Free energy of the spin-1 Ising antiferromagnet in a field on the bilayer square lattice

The infinite bilayer square lattice has sites A and B in each cell (x,y). The bonds are A–A(1,0), A–A(0,1), A–B, B–B(1,0), B–B(0,1) and their translates, where a bare letter means cell 0. Each site has a spin σ = +1, 0 or −1. The Boltzmann weight has a factor (2/3)^(σᵢσⱼ) for each bond and (5/3)^σᵢ for each site. Z sums these weights on a box of N sites with free boundaries. Bound p = lim (ln Z)/N, which is −βf per site.

Bounds are rounded outwards (lower ones down, upper ones up). Gaps and percentages come from the printed numbers.

Label sublattices by x + y mod 2, and give the states +, 0, − independent probabilities (5/6, 5/36, 1/36) on A₀ and B₁; (1/13, 3/13, 9/13) on A₁ and B₀. By Gibbs–Bogoliubov, p is at least any state's entropy plus its mean log weight, here 0.6580 − (145/117) ln(2/3) + 0.0951 ln(5/3), so p ≥ 1.2090.

Order the sites by y, then x, then letter, and write the weight as a product of one factor W per site, which depends on that site and on a few earlier ones, its shield. Summing over the last site turns its W into a number R(shield), and so on backwards, so each site multiplies Z by between min R and max R. Moving a positive factor from some sites in one W to their translates in another leaves p unchanged, and can make R more even. Each site is numbered 0, and its shield 1, 2, … is the first k of its list, but always includes those before the semicolon, with which it interacts.
A: A(−1,0), A(0,−1); B(−1,0), A(1,−1), B(0,−1), B(1,−1), A(2,−1)
B: A, B(−1,0), B(0,−1); B(1,−1), B(2,−1), A(1,−1), A(−1,0)

With nothing moved, only the sites that interact with site 0 matter.
A: W = (2/3)^(σ₀σ₁ + σ₀σ₂) · (5/3)^σ₀, so R(++) = 20/27 + 1 + 27/20 = 1669/540, R(+0) = R(0+) = 10/9 + 1 + 9/10 = 271/90, R(+−) = R(00) = R(−+) = 5/3 + 1 + 3/5 = 49/15, R(0−) = R(−0) = 5/2 + 1 + 2/5 = 39/10, R(−−) = 15/4 + 1 + 4/15 = 301/60.
B: W = (2/3)^(σ₀σ₁ + σ₀σ₂ + σ₀σ₃) · (5/3)^σ₀. The 27 sums run from R(++−) = 1.111 + 1 + 0.900 = 3.011 to R(−−−) = 5.625 + 1 + 0.178 = 6.803.
Hence, rounding outwards, 271/90 × 3.011 ≤ e^(2p) ≤ 301/60 × 6.803, and 1.102 ≤ p ≤ 1.766.

At k = 2, move factors from 1 of A to 0 of A; 2 of A to 0 of A; 1 of B to 0 of A; 2 of B to 0 of B and 3 of B to 0 of B.
A: W = (2/3)^(σ₀σ₁ + σ₀σ₂) · (5/3)^σ₀ · (13/14)^(2σ₀ − σ₁ − σ₂) · (12/13)^σ₀, so R(++) = 0.684 + 1.160 + 1.967 = 3.811, R(+0) = R(0+) = 0.952 + 1.077 + 1.218 = 3.247, R(+−) = R(00) = R(−+) = 1.3265 + 1 + 0.7538 ≈ 3.080, R(0−) = R(−0) = 1.8477 + 0.9286 + 0.4667 = 3.243, R(−−) = 2.574 + 0.862 + 0.289 = 3.725.
B: W = (2/3)^(σ₀σ₁ + σ₀σ₂ + σ₀σ₃) · (5/3)^σ₀ · (13/12)^(−2σ₀ + σ₁ + σ₂ + σ₃). The 27 sums run from R(+0−) = 1.420 + 1 + 0.704 = 3.124 to R(+++) = 0.535 + 1.271 + 3.022 = 4.828.
Hence, rounding outwards, 3.080 × 3.124 ≤ e^(2p) ≤ 3.811 × 4.828, and 1.132 ≤ p ≤ 1.457.

Next, arbitrary moved factors are optimized for each side separately, the lower one by a local search. The upper bound is then the Markov entropy decomposition, which replaces the entropy per site by that of a site given its shield. Gaps are relative to Δ = p − 1.0986, the gain over uniformly random states, which is 0.147 at the midpoint of the best bounds.
k | shield states | p ≥ | p ≤ | gap/Δ | time
2 | 36 | 1.147 | 1.372 | 153% | 0.1 s
3 | 54 | 1.150 | 1.330 | 122% | 0.07 s
4 | 162 | 1.175 | 1.307 | 90% | 0.1 s
5 | 486 | 1.205 | 1.284 | 54% | 0.3 s
6 | 1,458 | 1.220 | 1.271 | 35% | 1 s
7 | 4,374 | 1.224 | 1.268 | 30% | 4 s

Adding B(0,−1) for A and B(2,−1) for B at k = 5 divides the gap by 1.7, while adding A(2,−1) for A and A(−1,0) for B at k = 7 removes 14% of it. The table's lower bounds first beat the product state's at k = 6. The Bethe approximation, 1.2367, is not excluded by the bounds. At k = 5, the upper bound is 1.766 with nothing moved, 1.372 with one-site factors, 1.287 with pairs and 1.284 with triples, as with all factors.

The local distribution that attains the k = 7 upper bound has, uncertified, ⟨σᵢσⱼ⟩ = −0.371 and ⟨σᵢ⟩ = 0.105, against −0.496 and 0.095 in the product state. With the weight (5/3)^(σᵢ) changed to w^(σᵢ), w = 5/4 gives p ≤ 1.247 and w = 20/9 gives p ≤ 1.308. As p is convex in ln w, with slope ⟨σᵢ⟩, chords to p ≥ 1.224 prove −0.08 ≤ ⟨σᵢ⟩ ≤ 0.30, averaged over sites.